A two-dimensional donor in a disc with a magnetic field: local-energy bounds

In effective atomic units, H = ½(−i∇ + A)² − 1/r acts in the 2D continuum region r < 3, with ψ = 0 at r = 3. The vector potential A_φ = 0.25r describes a uniform field B = 0.5. States go as e^(imφ). Bound E, the second level with m = 0, from both sides. Levels are counted within that sector.

Bounds are rounded outwards (lower ones down, upper ones up). Gaps and shortfalls come from the printed numbers.

Here ½(m/r + A_φ)² = 0.03125r². The term 0.03125r² is at least 0. Removing the wall at r = 3 lowers every level, to the Coulomb level n = 3/2, so E ≥ −1²/(2·1.5²) ≥ −0.2223.

Put r = 3x and write the radial function as f(x). On 0 < x < 1,
  Hf = [−16x f″ − 16f′ − (96 − 81x³)f]/(288x).
The boundary condition is f(1) = 0. Any such f with one simple node and a bounded local energy e = Hf/f is the second eigenfunction of H − e, with eigenvalue 0, so E lies between the extremes of e. The node is put at x = 5/22. For e to stay finite, f needs f′(0) = −6f(0) (the cusp), f″(1) = −f′(1) and f″(5/22) = −(22/5)f′(5/22).

The simplest choice is f = 1460625 − 8763750x + 10455895x² + 462402x³ − 5906428x⁴ + 2291256x⁵ = (1 − x)(5 − 22x)(292125 − 175275x − 140656x² + 104148x³). Then e = (34428544 − 28156224x + 13663917x² − 14197275x³ − 11393136x⁴ + 8435988x⁵)/(84132000 − 50479200x − 40508928x² + 29994624x³), which is least at x = 1 and greatest near x = 0.50, so 0.120 ≤ E ≤ 0.411.

Degree 6 allows:
  f = (1 − x)(5 − 22x)(2000 − 1200x − 1055x² + 1059x³ − 226x⁴) = 10000 − 60000x + 71125x² + 7380x³ − 52933x⁴ + 29400x⁵ − 4972x⁶,
  f′ = −60000 + 142250x + 22140x² − 211732x³ + 147000x⁴ − 29832x⁵,
  f″ = 142250 + 44280x − 635196x² + 588000x³ − 149160x⁴,
  288x·Hf = 1208000x − 7890720x² + 13652368x³ − 11538432x⁴ + 5802597x⁵ + 1075092x⁶ − 4287573x⁷ + 2381400x⁸ − 402732x⁹,
  e = (241600 − 273504x + 190512x² − 75504x³ − 85455x⁴ + 85779x⁵ − 18306x⁶)/(576000 − 345600x − 303840x² + 304992x³ − 65088x⁴).
Expand both polynomials in x^j(1 − x)^(6 − j):
j | numerator | denominator | ratio
0 | 241600 | 576000 | 0.4194
1 | 1176096 | 3110400 | 0.3781
2 | 2446992 | 6608160 | 0.3703
3 | 2783504 | 7153632 | 0.3891
4 | 1720065 | 4210848 | 0.4085
5 | 532485 | 1297440 | 0.4104
6 | 65122 | 166464 | 0.3912
The denominators are positive, so f has no other zero and e is a weighted mean of the ratios. Rows 2 and 0, rounded outwards, prove 0.3702 ≤ E ≤ 0.4195. Subdivision sharpens that to 0.3840 ≤ E ≤ 0.4195, with e least near x = 0.36.

The next level in the sector is Δ ≈ 2.27 higher. Polynomials that share a numerical solution's node, near x = 0.2276, are fitted to flatten e about its energy. Checked exactly, they give:
degree | lower | upper | gap/Δ | seconds
7 | 0.3908 | 0.3973 | 0.0029 | 0.01
9 | 0.39384 | 0.39401 | 7.5e-5 | 0.02
11 | 0.3939330 | 0.3939360 | 1.3e-6 | 0.03
13 | 0.393934440 | 0.393934482 | 1.9e-8 | 0.03

At E ≈ 0.393934 the eigenfunction's series begins 1 − 6x + 7.23x² − 0.0910x³ − 2.85x⁴ − 0.505x⁵, and f/10000 begins 1 − 6x + 7.11x² + 0.738x³ − 5.29x⁴ + 2.94x⁵. The printed f of degree 6 has ⟨r⟩ ≈ 1.633, against 1.630 for the eigenfunction (both uncertified). Its bounds are 0.016 Δ apart, while its mean energy is only 1.4e-6 Δ above E (from unrounded values). With the node held at 5/22, the fit of degree 13 gives only 0.392 ≤ E ≤ 0.407, a gap of 0.0066 Δ. The comparison bound falls short of the best upper bound by 0.27 Δ (free atom).

Local-energy bounds on the lowest level at five values of m:
m | lower | upper
1 | 0.4061 | 0.4062
0 | −1.9881 | −1.9880
−1 | −0.0939 | −0.0938
−2 | 0.4849 | 0.4850
−3 | 1.1094 | 1.1095
So E lies above the lowest levels of m = 0 and −1, and below every level of m = 1, −2 and −3.